Bounds on ⟨1/r₂⟩ and ⟨1/r₁₂⟩ in the lowest P° state of charges −1, −1, +2 with masses 4, 3, ∞

Particles 1, 2 and 3 have charges −1, −1, +2 and masses 4, 3, ∞, and move in continuous space. With ħ = 1,
H = p₁²/8 + p₂²/6 − 2/r₁ − 2/r₂ + 1/r₁₂,
where r₁ and r₂ are measured from particle 3.
The P° sector has L = 1 and odd parity. Enclose ⟨1/r₂⟩ and ⟨1/r₁₂⟩ in the lowest P° state of the exact problem.

Bounds and intervals are rounded outwards (lower ends down, upper ends up). Percentages come from the printed bounds.

Let E(h) be the sector's lowest level for H + hO. The exact state of H is a trial function for it, so E(h) ≤ E(0) + h⟨O⟩, and for h > 0
(E(h) − E(0))/h ≤ ⟨O⟩ ≤ (E(0) − E(−h))/h.
Both sides need lower bounds on E(±h), but only an upper bound on E(0), which Rayleigh–Ritz gives. The lower bounds are Temple's E ≥ ⟨H⟩ − σ²/(ρ − ⟨H⟩), with σ² the variance of Lehmann's optimal function. The number ρ bounds the second level of H ± hO from below. It comes from a comparison atom with a fixed centre, by Bazley's projection, which replaces 1/r₁₂ by the inverse of the matrix of r₁₂ on a few hydrogenic states. If each energy is enclosed to within δ, then for small h the interval's width is about |E″|h + 2δ/h, and the two errors balance at h = √(2δ/|E″|).

O = 1/r₂ in the P° state. The functions are
ψ = [w₂P(Ω) + w₁P(Ω − 2)] exp(−8r₁ − 2.5r₂) + [w₁P(Ω − 1) + w₂P(Ω − 2)] exp(−3.4r₁ − 6r₂) + [w₂P(Ω − 2) + w₁P(Ω − 3)] exp(−9.2r₁ − 9.2r₂),
where wⱼ = xⱼ + iyⱼ, and each P(n) is any polynomial of degree n in r₁, r₂, r₁₂ (absent for n < 0).
h | ⟨O⟩ at Ω = 2 (17 terms, 0.1 s) | ⟨O⟩ at Ω = 3 (43 terms, 0.5 s) | ⟨O⟩ at Ω = 5 (161 terms, 10 s)
0.1 | [0.37, 1.11] | [0.68, 0.86] | [0.726, 0.808]
0.03 | [−0.3, 1.8] | [0.61, 0.93] | [0.753, 0.781]
0.01 | [−2.3, 3.8] | [0.34, 1.20] | [0.758, 0.777]
0.003 | [−10, 11] | [−0.7, 2.2] | [0.749, 0.785]
0.001 | [−30, 31] | [−3.4, 5.0] | [0.71, 0.82]
0.0003 | [−100, 102] | [−14, 15] | [0.60, 0.94]
At h = −0.01, H + hO = 0.125p₁² + (1/6)p₂² − 2/r₁ − 2.01/r₂ + 1/r₁₂. Without the repulsion its second level is 1s3p at −8.6734, and projecting on 8 states gives −8.1773, which rounds down to ρ = −8.178. The last column's entry at h = 0.01 comes from E(−0.01) ≥ −8.3872645, E(0) ≤ −8.3795038 and E(0.01) ≥ −8.3719236, and the others likewise from bounds that aren't shown. The Ritz functions themselves give ⟨O⟩ = 0.792, 0.771 and 0.767, uncertified. Second differences of Ritz values give |E″| ≈ 0.80, so the balance predicts h ≈ 0.011 at Ω = 5 (δ = 5.0e-5), and is quoted only where it fits the table.

O = 1/r₁₂ in the P° state.
h | ⟨O⟩ at Ω = 2 (17 terms, 0.06 s) | ⟨O⟩ at Ω = 3 (43 terms, 0.3 s) | ⟨O⟩ at Ω = 5 (161 terms, 10 s)
0.1 | [0.35, 1.07] | [0.67, 0.84] | [0.720, 0.797]
0.03 | [−0.4, 1.8] | [0.60, 0.91] | [0.745, 0.772]
0.01 | [−2.4, 3.8] | [0.33, 1.18] | [0.749, 0.768]
0.003 | [−10, 11] | [−0.7, 2.2] | [0.740, 0.777]
0.001 | [−30, 31] | [−3.5, 5.0] | [0.70, 0.81]
0.0003 | [−100, 102] | [−14, 15] | [0.59, 0.93]
At h = −0.01, H + hO = 0.125p₁² + (1/6)p₂² − 2/r₁ − 2/r₂ + 0.99/r₁₂. Without the repulsion its second level is 1s3p at −8.6667, and projecting on 8 states gives −8.1773, which rounds down to ρ = −8.178. The last column's entry at h = 0.01 comes from E(−0.01) ≥ −8.387177, E(0) ≤ −8.379503 and E(0.01) ≥ −8.372006, and the others likewise from bounds that aren't shown. The Ritz functions themselves give ⟨O⟩ = 0.783, 0.762 and 0.759, uncertified. Second differences of Ritz values give |E″| ≈ 0.74, so the balance predicts h ≈ 0.012 at Ω = 5 (δ = 5.0e-5), and is quoted only where it fits the table.

What follows, from the best two ends in each table.
0.758 ≤ ⟨1/r₂⟩ ≤ 0.777, a width of 2.5% of its midpoint. By Jensen's inequality ⟨r₂⟩ ≥ 1.28.
0.749 ≤ ⟨1/r₁₂⟩ ≤ 0.768, a width of 2.5% of its midpoint. By Jensen's inequality ⟨r₁₂⟩ ≥ 1.30.